An electron in a disc with a magnetic field and a Neumann wall: local-energy bounds

In effective atomic units, H = ½(−i∇ + A)² acts in the 2D continuum region r < 5, with ∂ψ/∂r = 0 at r = 5. The vector potential A_φ = 0.05r describes a uniform field B = 0.1. States go as e^(imφ). Bound E, the lowest level with m = 1, from both sides. Levels are counted within that sector.

Bounds, including intermediate ones, are rounded outwards (lower ones down, upper ones up). Gaps and shortfalls come from the printed numbers.

Here ½(m/r + A_φ)² = 0.5/r² + 0.05 + 0.00125r². Since 0.05 + 0.00125r² ≥ 0.05, and the lowest level without it is at least 0.06779, E ≥ 0.1177.

Put r = 5x and write the radial function as r f(x). On 0 < x < 1,
  Hf = [−16x f″ − 48f′ + (40x + 25x³)f]/(800x).
The boundary condition is f′(1) = −f(1). If f > 0 inside, E lies between the extremes of the local energy e = Hf/f (Barta). For e to stay finite, f needs f′(0) = 0.

Degree 2 allows:
  f = 3 − x²,
  f′ = −2x,
  f″ = −2,
  800x·Hf = 248x + 35x³ − 25x⁵,
  e = (248 + 35x² − 25x⁴)/(2400 − 800x²).
Expand both polynomials in x^j(1 − x)^(4 − j):
j | numerator | denominator | ratio
0 | 248 | 2400 | 0.1033
1 | 992 | 9600 | 0.1033
2 | 1523 | 13600 | 0.1120
3 | 1062 | 8000 | 0.1328
4 | 258 | 1600 | 0.1613
The denominators are positive, so f has no other zero and e is a weighted mean of the ratios. Rows 0 and 4 prove 0.1033 ≤ E ≤ 0.1613.

Degree 7 does better:
  f = 1080 − 586x² + 175x⁴ + 6x⁵ − 47x⁶ + 12x⁷,
  f′ = −1172x + 700x³ + 30x⁴ − 282x⁵ + 84x⁶,
  f″ = −1172 + 2100x² + 120x³ − 1410x⁴ + 504x⁵,
  800x·Hf = 118208x − 63640x³ − 3360x⁴ + 28446x⁵ − 11856x⁶ + 2495x⁷ + 630x⁸ − 1175x⁹ + 300x¹⁰,
  e = (118208 − 63640x² − 3360x³ + 28446x⁴ − 11856x⁵ + 2495x⁶ + 630x⁷ − 1175x⁸ + 300x⁹)/(864000 − 468800x² + 140000x⁴ + 4800x⁵ − 37600x⁶ + 9600x⁷).
Expand both polynomials in x^j(1 − x)^(9 − j):
j | numerator | denominator | ratio
0 | 118208 | 864000 | 0.1368148
1 | 1063872 | 7776000 | 0.1368148
2 | 4191848 | 30635200 | 0.1368311
3 | 9480632 | 69294400 | 0.1368167
4 | 13566054 | 99159200 | 0.1368108
5 | 12746782 | 93160800 | 0.1368256
6 | 7874403 | 57549600 | 0.1368281
7 | 3090087 | 22584800 | 0.1368215
8 | 700608 | 5120000 | 0.1368375
9 | 70048 | 512000 | 0.1368125
Rows 4 and 8 prove 0.1368108 ≤ E ≤ 0.1368375. Subdivision sharpens that to 0.1368125 ≤ E ≤ 0.1368265, with e least at x = 1.

The next level in the sector is Δ ≈ 0.493 higher. Polynomials fitted to flatten e about a numerical solution's energy, checked exactly, give:
degree | lower | upper | gap/Δ | seconds
4 | 0.1349 | 0.1384 | 0.0071 | 0.007
6 | 0.136790 | 0.136857 | 1.4e-4 | 0.01
8 | 0.13682274 | 0.13682363 | 1.8e-6 | 0.02
10 | 0.1368231864 | 0.1368231952 | 1.8e-8 | 0.02

At E ≈ 0.1368 the eigenfunction's series begins 1 − 0.543x² + 0.163x⁴, and f/1080 begins 1 − 0.543x² + 0.162x⁴ + 0.00556x⁵. The printed f of degree 7 has ⟨r⟩ ≈ 3.785, against 3.785 for the eigenfunction (both uncertified). Its bounds are 2.8e-5 Δ apart, while its mean energy agrees with E to 1e-8 Δ. The comparison bound falls short of the best upper bound by 0.039 Δ (potential's minimum).

The sector's lowest level of H + gr² is concave in g, with slope ⟨r²⟩. Local-energy bounds put it above 0.1383355 at g = 0.0001, above 0.1353094 at g = −0.0001 and below 0.1368232 at g = 0. The two chords give 15.123 ≤ ⟨r²⟩ ≤ 15.138.